Pairing of 11 active electrons in shells of a circular disc: quasi-spin bounds

The model keeps five levels at ε = 0, 0.9, 2, 2.4, 3.5 (in model units), with room for 1, 2, 2, 1, 2 time-reversed pairs. Of the 11 electrons, one in level 5 stays unpaired (seniority 1), and its fixed energy 3.5 is left out. With p_j pairs in level j, and S₊ = Σ S_j₊ creating a pair in any state,
H = 1.8 p₂ + 4 p₃ + 4.8 p₄ + 7 p₅ − G S₊S₋, G = 0.8.
Bound the lowest energy E in this sector.

Bounds are rounded outwards (lower ones down, upper ones up), and the terms that go into them to the safe side. Gaps come from the printed numbers, unless stated otherwise.

Blocking leaves Ω = 1, 2, 2, 1, 1 places for 5 pairs. The levels are quasi-spins 1/2, 1, 1, 1/2, 1/2, with S_j₊S_j₋ = p_j(Ω_j − p_j + 1). The Fermi sea p = (1, 2, 2, 0, 0) gives E ≤ 11.6 − 0.8·(1·1 + 2·1 + 2·1) = 7.6. The total quasi-spin is ≤ 7/2, so its Casimir gives S₊S₋ ≤ 5·3 = 15 and E ≥ 11.6 − 0.8·15 = −0.4. The state φ that attains 15 fills each level to 5/7, and has energy (5/7)·23.4 − 12 ≤ 4.72.

Cauchy–Schwarz. Here the hole ordering S₊S₋ = S₋S₊ + 3 does better. With weights w = 0.082, 0.2, 0.275, 0.16, 0.283 of sum 1, S₋S₊ ≤ Σ S_j₋S_j₊/w_j, so H ≥ Σ f_j(p_j) − 2.4 with convex f_j:
f₁ = −(0.8/0.082)(p + 1)(1 − p), increments 9.76
f₂ = 1.8 p − (0.8/0.2)(p + 1)(2 − p), increments 1.80, 9.80
f₃ = 4 p − (0.8/0.275)(p + 1)(2 − p), increments 4.00, 9.82
f₄ = 4.8 p − (0.8/0.16)(p + 1)(1 − p), increments 9.80
f₅ = 7 p − (0.8/0.283)(p + 1)(1 − p), increments 9.83
The 5 smallest increments end at 9.80 (next: 9.82) and give p = (1, 2, 1, 1, 0), so E ≥ 0 + 3.6 − 1.819 + 4.8 − 2.827 − 2.4 ≥ 1.35.

Schur complement. The state φ draws 5 of 7 places without replacement, so its energy variance is (5·2/6)·[110.52/7 − (23.4/7)²] ≤ 7.69. Orthogonal to φ the quasi-spin is ≤ 5/2, so S₊S₋ ≤ 4·2 and H ≥ 11.6 − 0.8·8 = 5.2. With φ's energy rounded down, the lower root of (4.714 − E)(5.2 − E) = 7.69 gives E ≥ 2.17.

Two-level pieces. Write H as a sum of four pieces, each with one step of the spectrum and a share of G, so that E is at least the sum of their minima. With q pairs above level k, a piece is tridiagonal in q, for two quasi-spins that Perron–Frobenius makes maximal.
k | piece | quasi-spins | q | lowest ≥
1 | 1.8 q − 0.024 S₊S₋ | 1/2, 3 | 4 to 5 | 6.884
2 | 2.2 q − 0.32 S₊S₋ | 3/2, 2 | 2 to 4 | 0.743
3 | 0.8 q − 0.152 S₊S₋ | 5/2, 1 | 0 to 2 | −1.378
4 | 2.2 q − 0.304 S₊S₋ | 3, 1/2 | 0 to 1 | −3.554
Piece 1 has diagonal (6.888, 8.76) and off-diagonal −0.024·(√10). Shifted by −6.884, its pivots are 0.00400, 0.44 > 0.
Piece 2 has diagonal (1.52, 3.4, 6.56) and off-diagonal −0.32·(√18, 4). Shifted by −0.743, its pivots are 0.777, 0.285, 0.064 > 0.
Piece 4 has diagonal (−3.04, −1.752) and off-diagonal −0.304·(√10). Shifted by 3.554, its pivots are 0.514, 0.0040 > 0.
Summing all four, E ≥ 2.69.

Barta. No off-diagonal element of H is positive, so E is at least the least local energy Hψ/ψ of any ψ > 0. With the amplitude Π x_j^p_j on each placement of the 5 pairs, Hψ/ψ = Σ 2ε_j p_j − G[5 + (Σ p_j/x_j)(Σ (Ω_j − p_j) x_j)]. For x = 1, 0.811, 0.585, 0.486, 0.311, the five lowest of the 12 fillings p and the highest are
(1, 2, 2, 0, 0): 11.6 − 0.8·(5 + 6.8849·0.797) ≥ 3.210
(1, 2, 1, 1, 0): 12.4 − 0.8·(5 + 7.2332·0.896) ≥ 3.215
(1, 2, 0, 1, 1): 15.4 − 0.8·(5 + 8.7392·1.17) ≥ 3.220
(0, 1, 2, 1, 1): 21.6 − 0.8·(5 + 9.9249·1.811) ≥ 3.220
(1, 0, 2, 1, 1): 19.8 − 0.8·(5 + 9.6919·1.622) ≥ 3.223
(0, 2, 2, 1, 0): 16.4 − 0.8·(5 + 7.9426·1.311) ≥ 4.069
So E ≥ 3.210.

The projected BCS state (S₁₊ + 0.79 S₂₊ + 0.55 S₃₊ + 0.46 S₄₊ + 0.3 S₅₊)⁵|blocked⟩/5! has a squared norm of about 0.182, the t⁵ coefficient of (1 + t) (1 + 0.6241 t)² (1 + 0.3025 t)² (1 + 0.2116 t) (1 + 0.09 t). It has ⟨p⟩ ≈ 0.904, 1.70, 1.42, 0.614, 0.356 and, from unrounded values, Σ 2ε_j⟨p_j⟩ ≤ 14.20083 and ⟨S₊S₋⟩ ≥ 13.52407, so E ≤ 14.20083 − 0.8·13.52407 ≤ 3.3816. Barta's least and greatest local energies Hψ/ψ for a converged ψ > 0 (12 components, 20 ms) give 3.3781 ≤ E ≤ 3.3782, with ⟨p⟩ ≈ 0.906, 1.71, 1.42, 0.616, 0.348. That upper bound is a gain of 4.2218 on the sea, of which this projected state misses 0.081%.

The column G = 0.8 gives the gap from each lower bound above to 3.3782, as a share of that gain. The other two use their own gains, and retuned, unrounded bounds.
method | G = 0.2 | G = 0.8 | G = 3.2 | time
Casimir | 617% | 89% | 18% | <1 ms
Cauchy–Schwarz | 241% | 48% | 24% | 30 ms
Schur | 646% | 29% | 0.33% | 1 ms
two-level pieces | 156% | 16% | 0.94% | 60 ms
Barta | 33% | 4.0% | 0.19% | 10 ms